Three-index conditions on a few orbitals: the pentadienyl radical (C₅H₇), (9e, 9o)

The model geometry is planar C2v, with these bond lengths in Å: C1–C2, C4–C5 1.35; C2–C3, C3–C4 1.40; C1–H1, C5–H6 1.08; C1–H2, C5–H7 1.08; C2–H3, C4–H5 1.08; C3–H4 1.08. Angles: C4–C3–C2 124°, C1–C2–C3 124°, H3–C2–C3 117°, H1–C1–C2 121°, H2–C1–C2 122°. Dihedrals: C4–C3–C2–C1 180°, H1–C1–C2–C3 0°. H is the Coulomb Hamiltonian of 9 electrons in the 9 natural orbitals of a ²B₁ CASSCF/cc-pVDZ solution, with 14 inner orbitals (8 a₁, 6 b₂) kept full. This finite model is defined by its integrals in double precision, and its lower bounds say nothing about the continuum.

Orbitals (C2v labels; main atomic weights):
1 (a₁): σ(C1–C2, C4–C5); C1/C5 2p 37%, C2/C4 2p 36%
2 (b₂): σ(C1–C2, C4–C5); C2/C4 2p 39%, C1/C5 2p 38%
3 (b₁): π(C–C); C2/C4 2p 50%, C1/C5 2p 26%
4 (a₂): π(C1–C2, C4–C5); C1/C5 2p 51%, C2/C4 2p 49%
5 (b₁): nonbonding π; C1/C5 2p 50%, C3 2p 48%
6 (a₂): π*(C1–C2, C4–C5); C2/C4 2p 51%, C1/C5 2p 49%
7 (b₁): π*(C–C); C2/C4 2p 50%, C3 2p 25%
8 (a₁): σ*(C1–C2, C4–C5); C1/C5 2p 26%, C2/C4 2s 25%, C1/C5 2s 23%
9 (b₂): σ*(C1–C2, C4–C5); C2/C4 2p 30%, C1/C5 2p 26%, C1/C5 2s 23%

The determinant Φ with occupations |222210000⟩ and unpaired spins up lies at −193.3511 hartree. E is H's lowest doublet eigenvalue, in millihartree (mEh) from there, and −E will be called the correlation energy. On which orbitals must T1 and T2′ be imposed to mend the DQG lower bound?

Energy bounds are rounded outwards (lower ones down, upper ones up). The gaps and percentages that follow come from the printed numbers.

⟨H⟩ is linear in the one- and two-electron density matrices (the moments), so its minimum under conditions that every state obeys is a lower bound, here certified in interval arithmetic. The minimizing moments are called the optimum. With annihilators a, occupations n = a†a and their total N, ⟨B†B⟩ ≥ 0 for any linear combination B of monomials aa (D), a†a† (Q) or a†a (G). For aaa (T1) or a†aa (T2), the three-electron terms cancel in ⟨B†B + BB†⟩ ≥ 0. T2′ is ⟨B†B + CC†⟩ ≥ 0, where C is of type a†aa and B adds single annihilators to it. With S_z = S = 1/2, the sum rules are ⟨X(N↑ − 5)⟩ = ⟨X(N↓ − 4)⟩ = ⟨XS₊⟩ = 0 for X = 1 or a†a.

Full CI (2,220 ²B₁ functions) gives a state Ψ with the leading weights |222210000⟩ 0.877, |222111000⟩ 0.034, |221210100⟩ 0.020, |221111100⟩ 0.014, |222012000⟩ 0.011, |220210200⟩ 0.0032 and occupations 1.984, 1.984, 1.939, 1.902, 1.001, 0.099, 0.058, 0.017, 0.016. Ψ proves E ≤ −117.645 and is numerically exact, so a lower bound's gap to that is its own slack. DQG gives E ≥ −127.29 in 2.1 s, a gap of 9.645 mEh, or 8.2% of the correlation energy.

Restricted to k orbitals, T1 and T2′ are matrices with one row for each operator, or C(2k,3) + 2k C(2k,2) + 2k rows. The DQG optimum, with (uncertified) occupations 1.982, 1.981, 1.933, 1.890, 1.003, 0.112, 0.064, 0.019, 0.017, violates them by over 10⁻⁵ on 0 of the 36 pairs, 18 of the 84 triples and 94 of the 126 quadruples of orbitals. An eigenvalue is the least value of a condition's mean square over B with coefficients of norm 1. Each line below adds the conditions on one of the most violated sets to DQG, or on all sets of a size at once, as separate matrices.
orbitals | rows | lowest eigenvalue | E ≥ | DQG gap closed
{3,5,7} | 116 | −0.0058 | −127.16 | 1.3%
{3,4,7} | 116 | −0.0027 | −127.29 | 0%
{3,4,5} | 116 | −0.0022 | −127.29 | 0%
{3,4,5,7} | 288 | −0.0094 | −126.86 | 4.5%
{4,5,6,7} | 288 | −0.0078 | −126.98 | 3.2%
{3,5,6,7} | 288 | −0.0075 | −126.89 | 4.1%
{1,3,5,7} | 288 | −0.0069 | −127.09 | 2.1%
all pairs | 1152 | – | −127.29 | 0%

Now grow the best of those quadruples, 3 [π(C–C)], 4 [π(C1–C2, C4–C5)], 5 [nonbonding π] and 7 [π*(C–C)], by adding each time the orbital that exposes the lowest eigenvalue. The DQG optimum violates T1 on the set. Take B₁ = a₅↓a₄↑a₃↓ and B₂ = a₅↓a₅↑a₄↓ (braces are anticommutators).
rounded mean of | Ψ | DQG
{B₁†, B₁} = n₃↓n₄↑n₅↓ + (1−n₃↓)(1−n₄↑)(1−n₅↓) = 1 − n₃↓ − n₄↑ − n₅↓ + n₃↓n₄↑ + n₃↓n₅↓ + n₄↑n₅↓ | 0.0322 | 0.0337
{B₂†, B₂} = n₄↓n₅↑n₅↓ + (1−n₄↓)(1−n₅↑)(1−n₅↓) | 0.0047 | 0.0025
{B₁†, B₂} = [n₅↓ + (1−n₅↓)]a†₃↓a†₄↑a₅↑a₄↓ = a†₃↓a†₄↑a₅↑a₄↓ | −0.0100 | −0.0127
In the last column the cross term's size exceeds the Cauchy–Schwarz limit √(0.0337×0.0025) = 0.0092. For B = B₁ + 2B₂, ⟨B†B + BB†⟩ = 0.0337 + 4×0.0025 − 4×0.0127 = −0.0071, against 0.0110 in Ψ.
The DQG optimum violates T2′ on the set. Take B₁ = a†₃↑a₅↓a₄↓, B₂ = a†₄↑a₅↓a₃↓ and B₃ = a†₇↑a₅↓a₄↓.
rounded mean of | Ψ | DQG
{B₁†, B₁} = (1−n₃↑)n₄↓n₅↓ + n₃↑(1−n₄↓)(1−n₅↓) = n₃↑ − n₃↑n₄↓ − n₃↑n₅↓ + n₄↓n₅↓ | 0.0256 | 0.0235
{B₂†, B₂} = n₃↓(1−n₄↑)n₅↓ + (1−n₃↓)n₄↑(1−n₅↓) | 0.0159 | 0.0121
{B₃†, B₃} = n₄↓n₅↓(1−n₇↑) + (1−n₄↓)(1−n₅↓)n₇↑ | 0.0108 | 0.0056
{B₁†, B₂} = −[n₅↓ + (1−n₅↓)]a†₄↑a†₄↓a₃↓a₃↑ = −a†₄↑a†₄↓a₃↓a₃↑ | −0.0083 | −0.0090
{B₁†, B₃} = −[n₄↓n₅↓ − (1−n₄↓)(1−n₅↓)]a†₇↑a₃↑ = (1 − n₄↓ − n₅↓)a†₇↑a₃↑ | 0.0055 | 0.0074
{B₂†, B₃} = [n₅↓ + (1−n₅↓)]a†₃↓a†₇↑a₄↓a₄↑ = a†₃↓a†₇↑a₄↓a₄↑ | 0.0013 | 0.0051
For B = B₁ + B₂ − 2B₃, the last column gives ⟨B†B + BB†⟩ = 0.0235 + 0.0121 + 4×0.0056 − 2×0.0090 − 4×0.0074 − 4×0.0051 = −0.0100, against 0.0409 in Ψ. With 288 rows on {3,4,5,7} (2.0 s), E ≥ −126.86: 4.5% of the DQG gap is closed.

Adding orbital 1, 2, 6, 8 or 9 would expose an eigenvalue of −0.0031, −0.0030, −0.013, −0.0028 or −0.0024, so 6 [π*(C1–C2, C4–C5)] is next. The previous optimum violates T1 on the enlarged set. Take B₁ = a₆↓a₅↓a₄↓ and B₂ = a₇↓a₅↓a₃↓.
rounded mean of | Ψ | optimum
{B₁†, B₁} = n₄↓n₅↓n₆↓ + (1−n₄↓)(1−n₅↓)(1−n₆↓) = 1 − n₄↓ − n₅↓ − n₆↓ + n₄↓n₅↓ + n₄↓n₆↓ + n₅↓n₆↓ | 0.0090 | 0.0067
{B₂†, B₂} = n₃↓n₅↓n₇↓ + (1−n₃↓)(1−n₅↓)(1−n₇↓) | 0.0103 | 0.0040
{B₁†, B₂} = [n₅↓ + (1−n₅↓)]a†₄↓a†₆↓a₇↓a₃↓ = a†₄↓a†₆↓a₇↓a₃↓ | −0.0086 | −0.0075
In the last column the cross term's size exceeds the Cauchy–Schwarz limit √(0.0067×0.0040) = 0.0052. For B = B₁ + B₂, ⟨B†B + BB†⟩ = 0.0067 + 0.0040 − 2×0.0075 = −0.0043, against 0.0021 in Ψ.
The previous optimum violates T2′ on the enlarged set. Take B₁ = a†₃↓a₇↑a₄↑, B₂ = a†₇↓a₇↑a₆↑ and B₃ = a†₅↓a₇↑a₆↑.
rounded mean of | Ψ | optimum
{B₁†, B₁} = (1−n₃↓)n₄↑n₇↑ + n₃↓(1−n₄↑)(1−n₇↑) = n₃↓ − n₃↓n₄↑ − n₃↓n₇↑ + n₄↑n₇↑ | 0.0373 | 0.0423
{B₂†, B₂} = n₆↑n₇↑(1−n₇↓) + (1−n₆↑)(1−n₇↑)n₇↓ | 0.0076 | 0.0144
{B₃†, B₃} = (1−n₅↓)n₆↑n₇↑ + n₅↓(1−n₆↑)(1−n₇↑) | 0.0036 | 0.0028
{B₁†, B₂} = [n₇↑ + (1−n₇↑)]a†₄↑a†₇↓a₆↑a₃↓ = a†₄↑a†₇↓a₆↑a₃↓ | 0.0049 | 0.0078
{B₁†, B₃} = [n₇↑ + (1−n₇↑)]a†₄↑a†₅↓a₆↑a₃↓ = a†₄↑a†₅↓a₆↑a₃↓ | 0.0068 | 0.0080
{B₂†, B₃} = −[n₆↑n₇↑ − (1−n₆↑)(1−n₇↑)]a†₅↓a₇↓ = (1 − n₆↑ − n₇↑)a†₅↓a₇↓ | −0.0007 | −0.0046
For B = B₁ − B₂ − 3B₃, the last column gives ⟨B†B + BB†⟩ = 0.0423 + 0.0144 + 9×0.0028 − 2×0.0078 − 6×0.0080 − 6×0.0046 = −0.0093, against 0.0225 in Ψ. With 580 rows on {3,4,5,6,7} (2.8 s), E ≥ −125.20: 22% of the DQG gap is closed.

Adding orbital 1, 2, 8 or 9 would expose an eigenvalue of −0.0044, −0.0052, −0.0039 or −0.0033, so 2 [σ(C1–C2, C4–C5)] is next. The previous optimum violates T1 on the enlarged set. Take B₁ = a₃↓a₃↑a₂↓, B₂ = a₅↑a₃↓a₂↓, B₃ = a₇↑a₅↓a₂↓ and B₄ = a₇↓a₇↑a₂↓.
rounded mean of | Ψ | optimum
{B₁†, B₁} = n₂↓n₃↑n₃↓ + (1−n₂↓)(1−n₃↑)(1−n₃↓) = 1 − n₂↓ − n₃↑ − n₃↓ + n₂↓n₃↑ + n₂↓n₃↓ + n₃↑n₃↓ | 0.93993 | 0.94319
{B₂†, B₂} = n₂↓n₃↓n₅↑ + (1−n₂↓)(1−n₃↓)(1−n₅↑) | 0.92658 | 0.92945
{B₃†, B₃} = n₂↓n₅↓n₇↑ + (1−n₂↓)(1−n₅↓)(1−n₇↑) | 0.02229 | 0.01828
{B₄†, B₄} = n₂↓n₇↑n₇↓ + (1−n₂↓)(1−n₇↑)(1−n₇↓) | 0.01299 | 0.00926
{B₁†, B₂} = −[n₂↓n₃↓ − (1−n₂↓)(1−n₃↓)]a†₃↑a₅↑ = (1 − n₂↓ − n₃↓)a†₃↑a₅↑ | −0.00676 | −0.01099
{B₁†, B₃} = [n₂↓ + (1−n₂↓)]a†₃↑a†₃↓a₇↑a₅↓ = a†₃↑a†₃↓a₇↑a₅↓ | 0.00668 | 0.01564
{B₁†, B₄} = [n₂↓ + (1−n₂↓)]a†₃↑a†₃↓a₇↓a₇↑ = a†₃↑a†₃↓a₇↓a₇↑ | −0.05993 | −0.07284
{B₂†, B₃} = [n₂↓ + (1−n₂↓)]a†₃↓a†₅↑a₇↑a₅↓ = a†₃↓a†₅↑a₇↑a₅↓ | −0.11305 | −0.11799
{B₂†, B₄} = [n₂↓ + (1−n₂↓)]a†₃↓a†₅↑a₇↓a₇↑ = a†₃↓a†₅↑a₇↓a₇↑ | 0.00710 | 0.01825
{B₃†, B₄} = −[n₂↓n₇↑ − (1−n₂↓)(1−n₇↑)]a†₅↓a₇↓ = (1 − n₂↓ − n₇↑)a†₅↓a₇↓ | 0.00041 | 0.00013
For B = 2B₁ − 3B₂ − 20B₃ + 19B₄, the last column gives ⟨B†B + BB†⟩ = 4×0.94319 + 9×0.92945 + 400×0.01828 + 361×0.00926 + 12×0.01099 − 80×0.01564 − 76×0.07284 − 120×0.11799 − 114×0.01825 − 760×0.00013 = −0.20059, against 6.00937 in Ψ.
The previous optimum violates T2′ on the enlarged set. Take B₁ = a†₂↓a₇↓a₇↑, B₂ = a†₂↓a₇↑a₅↓, B₃ = a†₂↓a₅↑a₃↓ and B₄ = a†₂↓a₃↓a₃↑.
rounded mean of | Ψ | optimum
{B₁†, B₁} = (1−n₂↓)n₇↑n₇↓ + n₂↓(1−n₇↑)(1−n₇↓) = n₂↓ − n₂↓n₇↑ − n₂↓n₇↓ + n₇↑n₇↓ | 0.9420 | 0.9457
{B₂†, B₂} = (1−n₂↓)n₅↓n₇↑ + n₂↓(1−n₅↓)(1−n₇↑) | 0.9277 | 0.9285
{B₃†, B₃} = (1−n₂↓)n₃↓n₅↑ + n₂↓(1−n₃↓)(1−n₅↑) | 0.0225 | 0.0167
{B₄†, B₄} = (1−n₂↓)n₃↑n₃↓ + n₂↓(1−n₃↑)(1−n₃↓) | 0.0140 | 0.0103
{B₁†, B₂} = −[(1−n₂↓)n₇↑ − n₂↓(1−n₇↑)]a†₇↓a₅↓ = (n₂↓ − n₇↑)a†₇↓a₅↓ | −0.0071 | −0.0118
{B₁†, B₃} = [(1−n₂↓) + n₂↓]a†₇↑a†₇↓a₅↑a₃↓ = a†₇↑a†₇↓a₅↑a₃↓ | 0.0071 | 0.0183
{B₁†, B₄} = [(1−n₂↓) + n₂↓]a†₇↑a†₇↓a₃↓a₃↑ = a†₇↑a†₇↓a₃↓a₃↑ | −0.0599 | −0.0728
{B₂†, B₃} = [(1−n₂↓) + n₂↓]a†₅↓a†₇↑a₅↑a₃↓ = a†₅↓a†₇↑a₅↑a₃↓ | −0.1131 | −0.1180
{B₂†, B₄} = [(1−n₂↓) + n₂↓]a†₅↓a†₇↑a₃↓a₃↑ = a†₅↓a†₇↑a₃↓a₃↑ | 0.0067 | 0.0156
{B₃†, B₄} = −[(1−n₂↓)n₃↓ − n₂↓(1−n₃↓)]a†₅↑a₃↑ = (n₂↓ − n₃↓)a†₅↑a₃↑ | 0.0002 | 0.0000
For B = B₁ − 2B₂ − 14B₃ + 9B₄, the last column gives ⟨B†B + BB†⟩ = 0.9457 + 4×0.9285 + 196×0.0167 + 81×0.0103 + 4×0.0118 − 28×0.0183 − 18×0.0728 − 56×0.1180 − 36×0.0156 − 252×0.0000 = −0.1780, against 2.3230 in Ψ. With 1,024 rows on {2,3,4,5,6,7} (3.6 s), E ≥ −125.06: 23% of the DQG gap is closed.

Adding orbital 1, 8 or 9 would expose an eigenvalue of −0.0064, −0.0036 or −0.0034, so 1 [σ(C1–C2, C4–C5)] is next. With 1,652 rows on {1,2,3,4,5,6,7} (5.6 s), E ≥ −124.08: 33% of the DQG gap is closed.

Adding orbital 8 or 9 would expose an eigenvalue of −0.0066 or −0.0055, so 8 [σ*(C1–C2, C4–C5)] is next. With 2,496 rows on {1,2,3,4,5,6,7,8} (13 s), E ≥ −123.20: 42% of the DQG gap is closed.

Orbital 9 [σ*(C1–C2, C4–C5)] comes last. With 3,588 rows on {1,2,3,4,5,6,7,8,9} (37 s), E ≥ −117.903: 97% of the DQG gap is closed, and 0.258 mEh (0.22% of the correlation energy) is left.